Symmetry sectors of hard-core bosons on the complete graph of five sites

The bonds ⟨ij⟩ are 1–2, 1–3, 1–4, 1–5, 2–3, 2–4, 2–5, 3–4, 3–5, 4–5. N bosons, at most one to a site, have H = Σ [V nᵢnⱼ + t(bᵢ†bⱼ + bⱼ†bᵢ)]. Enclose the lowest eigenvalue E₀, and find its symmetry, for
  (a) N = 3; t = 1; V = 8
  (b) N = 3; t = 3; V = 2
  (c) N = 3; t = 1; V = 3
  (d) N = 3; t = 2; V = 3

(a) Split the 10 states by their signs under the site swap (1 2)(3 4) and the site swap (1 3)(2 4). In a sector, the amplitudes of a few configurations fix the rest, and each row below gives Hψ at one of them.

Sector (+ +), on 11100, 11001, 10101, 10011: [[27, 1, 1, 1], [2, 24, 2, 2], [2, 2, 24, 2], [2, 2, 2, 24]]. Its characteristic polynomial is x⁴ − 99x³ + 3654x² − 59620x + 363000 = (x − 30)(x − 25)(x − 22)². The lowest root is 22.

Sector (+ −), on 11100, 11001: [[23, 1], [2, 24]]. Its polynomial is x² − 47x + 550 = (x − 25)(x − 22). The lowest root is 22.

Sector (− +), on 11100, 10101: [[23, 1], [2, 24]]. Its polynomial is that of (+ −).

Sector (− −), on 11100, 10011: [[23, −1], [−2, 24]]. Its polynomial is that of (+ −).

So E₀ = 22, in sectors (+ +), (+ −), (− +) and (− −).

(b) Split the 10 states by their signs under the site swap (1 2)(3 4) and the site swap (1 3)(2 4).

Sector (+ +), on 11100, 11001, 10101, 10011: [[15, 3, 3, 3], [6, 6, 6, 6], [6, 6, 6, 6], [6, 6, 6, 6]]. Its polynomial is x⁴ − 33x³ + 216x² = x²(x − 24)(x − 9). The lowest root is 0.

Sector (+ −), on 11100, 11001: [[3, 3], [6, 6]]. Its polynomial is x² − 9x = x(x − 9). The lowest root is 0.

Sector (− +), on 11100, 10101: [[3, 3], [6, 6]]. Its polynomial is that of (+ −).

Sector (− −), on 11100, 10011: [[3, −3], [−6, 6]]. Its polynomial is that of (+ −).

So E₀ = 0, in sectors (+ +), (+ −), (− +) and (− −).

(c) Split the 10 states by their signs under the site swap (1 2)(3 4) and the site swap (1 3)(2 4).

Sector (+ +), on 11100, 11001, 10101, 10011: [[12, 1, 1, 1], [2, 9, 2, 2], [2, 2, 9, 2], [2, 2, 2, 9]]. Its polynomial is x⁴ − 39x³ + 549x² − 3325x + 7350 = (x − 15)(x − 10)(x − 7)². The lowest root is 7.

Sector (+ −), on 11100, 11001: [[8, 1], [2, 9]]. Its polynomial is x² − 17x + 70 = (x − 10)(x − 7). The lowest root is 7.

Sector (− +), on 11100, 10101: [[8, 1], [2, 9]]. Its polynomial is that of (+ −).

Sector (− −), on 11100, 10011: [[8, −1], [−2, 9]]. Its polynomial is that of (+ −).

So E₀ = 7, in sectors (+ +), (+ −), (− +) and (− −).

(d) Split the 10 states by their signs under the site swap (1 2)(3 4) and the site swap (1 3)(2 4).

Sector (+ +), on 11100, 11001, 10101, 10011: [[15, 2, 2, 2], [4, 9, 4, 4], [4, 4, 9, 4], [4, 4, 4, 9]]. Its polynomial is x⁴ − 42x³ + 576x² − 3110x + 5775 = (x − 21)(x − 11)(x − 5)². The lowest root is 5.

Sector (+ −), on 11100, 11001: [[7, 2], [4, 9]]. Its polynomial is x² − 16x + 55 = (x − 11)(x − 5). The lowest root is 5.

Sector (− +), on 11100, 10101: [[7, 2], [4, 9]]. Its polynomial is that of (+ −).

Sector (− −), on 11100, 10011: [[7, −2], [−4, 9]]. Its polynomial is that of (+ −).

So E₀ = 5, in sectors (+ +), (+ −), (− +) and (− −).